A sum of squares for the cluster model in a field on a graph of six sites and six bonds

Each site has a spin ½ with Pauli matrices X, Y, Z, and a string is a product of these. Enclose the lowest eigenvalue E₀ of
  (a) H = −X₁Z₂ − 4Z₁X₂Z₃Z₄Z₅ − Z₂X₃ − Z₂X₄Z₆ − Z₂X₅Z₆ − 2Z₄Z₅X₆ − Y₁ − 2Y₂ − Y₃ − 2Y₄ − 2Y₅ − Y₆
  (b) H = −X₁Z₂ − Z₁X₂Z₃Z₄Z₅ − Z₂X₃ − Z₂X₄Z₆ − Z₂X₅Z₆ − Z₄Z₅X₆ − Y₁ − Y₂ − Y₃ − Y₄ − Y₅ − 3Y₆

Bounds are rounded outwards (lower ones down, upper ones up). Unless stated otherwise, percentages come from the rounded numbers as printed.

(a) Giving each term its own lowest eigenvalue, E₀ ≥ −19. The aim is to write the energy as a constant plus squares A†A, whose means cannot be negative. H is unchanged by the site permutations (1 3) and (4 5). Average the ground state over the group that these generate, and write ≃ between operators that then have equal means. Then H ≃ −2X₁Z₂ − 4Z₁X₂Z₃Z₄Z₅ − 2Z₂X₄Z₆ − 2Z₄Z₅X₆ − 2Y₁ − 2Y₂ − 4Y₄ − Y₆. In A†A, two strings with real coefficients leave a cross term only if they commute, and a relative factor i reverses that. Take
  A₁ = 9 − 8Z₂X₄Z₆ − 4Y₆ + 2iZ₂Z₄Z₆ − 3iZ₂X₅Y₆
    A₁†A₁ = 174 − 144Z₂X₄Z₆ − 72Y₆ − 32Y₄ + 48X₄X₅X₆ + 16Z₂Z₄X₆
  A₂ = 10 − 7Z₁X₂Z₃Z₄Z₅ − Z₂X₃ − 2Y₂ − 4Y₃ − 2iZ₁X₂Z₃Z₄X₅ − 2iZ₁X₂Z₃X₄Z₅
    A₂†A₂ = 178 − 140Z₁X₂Z₃Z₄Z₅ − 20Z₂X₃ − 40Y₂ − 80Y₃ + 14Z₁Y₂Y₃Z₄Z₅ − 28Y₅ − 28Y₄ + 16Y₂Y₃ + 8Z₁Z₂Z₃Z₄X₅ + 8Z₁Z₂Z₃X₄Z₅ − 16Z₁X₂X₃Z₄X₅ − 16Z₁X₂X₃X₄Z₅ + 8Y₄Y₅ ≃ 178 − 140Z₁X₂Z₃Z₄Z₅ − 20X₁Z₂ − 40Y₂ − 80Y₁ + 14Y₁Y₂Z₃Z₄Z₅ − 56Y₄ + 16Y₁Y₂ + 16Z₁Z₂Z₃Z₄X₅ − 32Z₁X₂X₃Z₄X₅ + 8Y₄Y₅
  A₃ = 2 + Y₁ − 4Y₂ + 3iX₂X₃ + iZ₁X₂Z₃Z₄X₅
    A₃†A₃ = 31 + 4Y₁ − 16Y₂ − 8Y₁Y₂ − 2X₁X₂Z₃Z₄X₅ − 24Z₂X₃ − 8Z₁Z₂Z₃Z₄X₅ ≃ 31 + 4Y₁ − 16Y₂ − 8Y₁Y₂ − 2Z₁X₂X₃Z₄X₅ − 24X₁Z₂ − 8Z₁Z₂Z₃Z₄X₅
  A₄ = 6 − 4Z₄Z₅X₆ − 6Y₅ + 2iZ₂Z₃ + 2iZ₄X₅X₆ − 2iX₄Z₅X₆ + 3iZ₁X₂X₃Z₄Z₅
    A₄†A₄ = 109 − 72Z₄Z₅X₆ − 56Y₅ − 16Y₄ − 24X₄X₅X₆ + 36Z₁X₂X₃Z₄X₅ + 8Z₂Z₃Z₄X₅X₆ − 8Z₂Z₃X₄Z₅X₆ − 12Z₁Y₂Y₃Z₄Z₅ − 8Y₄Y₅ ≃ 109 − 72Z₄Z₅X₆ − 72Y₄ − 24X₄X₅X₆ + 36Z₁X₂X₃Z₄X₅ − 12Y₁Y₂Z₃Z₄Z₅ − 8Y₄Y₅
Let W = A₁†A₁ + 2A₂†A₂ + 4A₃†A₃ + 2A₄†A₄, and compare it with the energy term by term:
operator | coefficient in W | in 72H
X₁Z₂ | 2·(−20) + 4·(−24) = −136 | −144
Z₁X₂Z₃Z₄Z₅ | 2·(−140) = −280 | −288
Z₂X₄Z₆ | −144 | −144
Z₄Z₅X₆ | 2·(−72) = −144 | −144
Y₁ | 2·(−80) + 4·4 = −144 | −144
Y₂ | 2·(−40) + 4·(−16) = −144 | −144
Y₄ | −32 + 2·(−56) + 2·(−72) = −288 | −288
Y₆ | −72 | −72
X₄X₅X₆ | 48 + 2·(−24) = 0 | 0
Z₂Z₄X₆ | 16 | 0
Y₁Y₂Z₃Z₄Z₅ | 2·14 + 2·(−12) = 4 | 0
Y₁Y₂ | 2·16 + 4·(−8) = 0 | 0
Z₁Z₂Z₃Z₄X₅ | 2·16 + 4·(−8) = 0 | 0
Z₁X₂X₃Z₄X₅ | 2·(−32) + 4·(−2) + 2·36 = 0 | 0
Y₄Y₅ | 2·8 + 2·(−8) = 0 | 0
1 | 174 + 2·178 + 4·31 + 2·109 = 872 | 0
So 72H ≃ W − 872 − 8X₁Z₂ − 8Z₁X₂Z₃Z₄Z₅ − 16Z₂Z₄X₆ − 4Y₁Y₂Z₃Z₄Z₅. As ⟨W⟩ ≥ 0 and no string's mean exceeds 1 in size, E₀ ≥ (−872 − 8 − 8 − 16 − 4)/72 = −227/18 ≥ −12.6112.

For an upper bound, start from the state with X₁Z₂ = Z₂X₃ = Z₁X₂Z₃Z₄Z₅ = Z₄Z₅X₆ = Z₂X₄Z₆ = Z₂X₅Z₆ = 1. With c = cos θ and s = sin θ, U = exp(iθG/2) has U†PU = cP + i·sPG if P anticommutes with G. Apply U in turn for
  G = X₄Z₅X₆, c₁ = 24/25, s₁ = 7/25
  G = Z₂Z₅Z₆, c₂ = 24/25, s₂ = −7/25
  G = X₂X₃, c₃ = 24/25, s₃ = 7/25
Only products of the fixed strings have nonzero means in the starting state, so ⟨X₁Z₂⟩ = ⟨Z₂X₃⟩ = c₃ = 24/25, ⟨Z₁X₂Z₃Z₄Z₅⟩ = c₁c₂c₃ = 13824/15625, ⟨Z₂X₄Z₆⟩ = c₁c₃ = 576/625, ⟨Z₂X₅Z₆⟩ = c₂c₃ = 576/625, ⟨Z₄Z₅X₆⟩ = c₁c₂ = 576/625, ⟨Y₁⟩ = ⟨Y₃⟩ = ⟨Y₆⟩ = 0, ⟨Y₂⟩ = s₃ = 7/25, ⟨Y₄⟩ = s₁ = 7/25, ⟨Y₅⟩ = −s₂ = 7/25. This gives ⟨H⟩ = −24/25 − 4·(13824/15625) − 24/25 − 576/625 − 576/625 − 2·(576/625) − 2·(7/25) − 2·(7/25) − 2·(7/25) ≤ −10.8253.

Hence −12.6112 ≤ E₀ ≤ −10.8253, a gap of 16% of the trial energy's depth below the spectrum's mean (at 0). Numerically (uncertified) E₀ ≈ −11.5048, so the lower bound has 62% of the slack. Of the unrounded lower bound's slack in the ground state, in shares rounded to add up, the squares in turn hold 19%, 19%, 16%, 21%, and the leftover terms 25%.

(b) Term by term, E₀ ≥ −14. Average as before. Then H ≃ −2X₁Z₂ − Z₁X₂Z₃Z₄Z₅ − 2Z₂X₄Z₆ − Z₄Z₅X₆ − 2Y₁ − Y₂ − 2Y₄ − 3Y₆. Take
  A₁ = 5 − 2X₁Z₂ − 3Z₂X₃ − 4Y₂
    A₁² = 54 − 20X₁Z₂ − 30Z₂X₃ − 40Y₂ + 12X₁X₃ ≃ 54 − 50X₁Z₂ − 40Y₂ + 12X₁X₃
  A₂ = 10 − 4Z₂X₅Z₆ − Z₄Z₅X₆ − 2Y₅ − 6Y₆
    A₂² = 157 − 80Z₂X₅Z₆ − 20Z₄Z₅X₆ − 40Y₅ − 120Y₆ + 8Z₂Z₄Y₅Y₆ + 24Y₅Y₆ ≃ 157 − 80Z₂X₄Z₆ − 20Z₄Z₅X₆ − 40Y₄ − 120Y₆ + 8Z₂Y₄Z₅Y₆ + 24Y₄Y₆
  A₃ = 10 − 6Z₁X₂Z₃Z₄Z₅ − 3Z₄Z₅X₆ − 6Y₅ − 5iZ₁X₂X₃Z₄Z₅
    A₃†A₃ = 206 − 120Z₁X₂Z₃Z₄Z₅ − 60Z₄Z₅X₆ − 120Y₅ + 36Z₁X₂Z₃X₆ − 60Y₃ − 60Z₁X₂X₃Z₄X₅ ≃ 206 − 120Z₁X₂Z₃Z₄Z₅ − 60Z₄Z₅X₆ − 120Y₄ + 36Z₁X₂Z₃X₆ − 60Y₁ − 60Z₁X₂X₃Z₄X₅
  A₄ = 6 − 3Z₂X₃ − 5Y₃ − 3iX₄Z₅X₆ − 3iZ₄Z₅Z₆ − X₁X₃ + 2iZ₁X₂Z₃X₄Z₅
    A₄†A₄ = 93 − 36Z₂X₃ − 60Y₃ − 12X₁X₃ + 6X₁Z₂ + 20Z₁X₂X₃X₄Z₅ − 18Y₄Y₆ − 12Z₁X₂Z₃X₆ ≃ 93 − 30X₁Z₂ − 60Y₁ − 12X₁X₃ + 20Z₁X₂X₃Z₄X₅ − 18Y₄Y₆ − 12Z₁X₂Z₃X₆
Let W = 3A₁² + 3A₂² + A₃†A₃ + 3A₄†A₄:
operator | in W | in 120H
X₁Z₂ | 3·(−50) + 3·(−30) = −240 | −240
Z₁X₂Z₃Z₄Z₅ | −120 | −120
Z₂X₄Z₆ | 3·(−80) = −240 | −240
Z₄Z₅X₆ | 3·(−20) − 60 = −120 | −120
Y₁ | −60 + 3·(−60) = −240 | −240
Y₂ | 3·(−40) = −120 | −120
Y₄ | 3·(−40) − 120 = −240 | −240
Y₆ | 3·(−120) = −360 | −360
X₁X₃ | 3·12 + 3·(−12) = 0 | 0
Z₂Y₄Z₅Y₆ | 3·8 = 24 | 0
Y₄Y₆ | 3·24 + 3·(−18) = 18 | 0
Z₁X₂Z₃X₆ | 36 + 3·(−12) = 0 | 0
Z₁X₂X₃Z₄X₅ | −60 + 3·20 = 0 | 0
1 | 3·54 + 3·157 + 206 + 3·93 = 1118 | 0
So 120H ≃ W − 1118 − 24Z₂Y₄Z₅Y₆ − 18Y₄Y₆. Thus E₀ ≥ (−1118 − 24 − 18)/120 = −29/3 ≥ −9.6667.

For an upper bound, start from the state with Y₁ = Y₂ = Y₃ = Y₄ = Y₅ = Y₆ = 1. Apply U in turn for
  G = X₂X₃, c₁ = 15/17, s₁ = −8/17
  G = Z₁Z₂, c₂ = 15/17, s₂ = 8/17
  G = Z₁X₂Z₃X₄Z₅, c₃ = 40/41, s₃ = −9/41
  G = Z₂X₅X₆, c₄ = 40/41, s₄ = −9/41
Then ⟨X₁Z₂⟩ = s₂ = 8/17, ⟨Z₁X₂Z₃Z₄Z₅⟩ = −s₃ = 9/41, ⟨Z₂X₃⟩ = −s₁ = 8/17, ⟨Z₂X₄Z₆⟩ = ⟨Z₄Z₅X₆⟩ = 0, ⟨Z₂X₅Z₆⟩ = −s₄ = 9/41, ⟨Y₁⟩ = c₂c₃ = 600/697, ⟨Y₂⟩ = c₁c₂c₃c₄ = 360000/485809, ⟨Y₃⟩ = c₁c₃ = 600/697, ⟨Y₄⟩ = c₃ = 40/41, ⟨Y₅⟩ = c₃c₄ = 1600/1681, ⟨Y₆⟩ = c₄ = 40/41. This gives ⟨H⟩ = −8/17 − 9/41 − 8/17 − 9/41 − 600/697 − 360000/485809 − 600/697 − 40/41 − 1600/1681 − 3·(40/41) ≤ −8.6971.

Hence −9.6667 ≤ E₀ ≤ −8.6971, a gap of 11% of the trial energy's depth below the spectrum's mean (at 0). Numerically E₀ ≈ −8.9825, so the lower bound has 71% of the slack. The squares hold 16%, 29%, 19%, 11%, and the leftover terms 25%.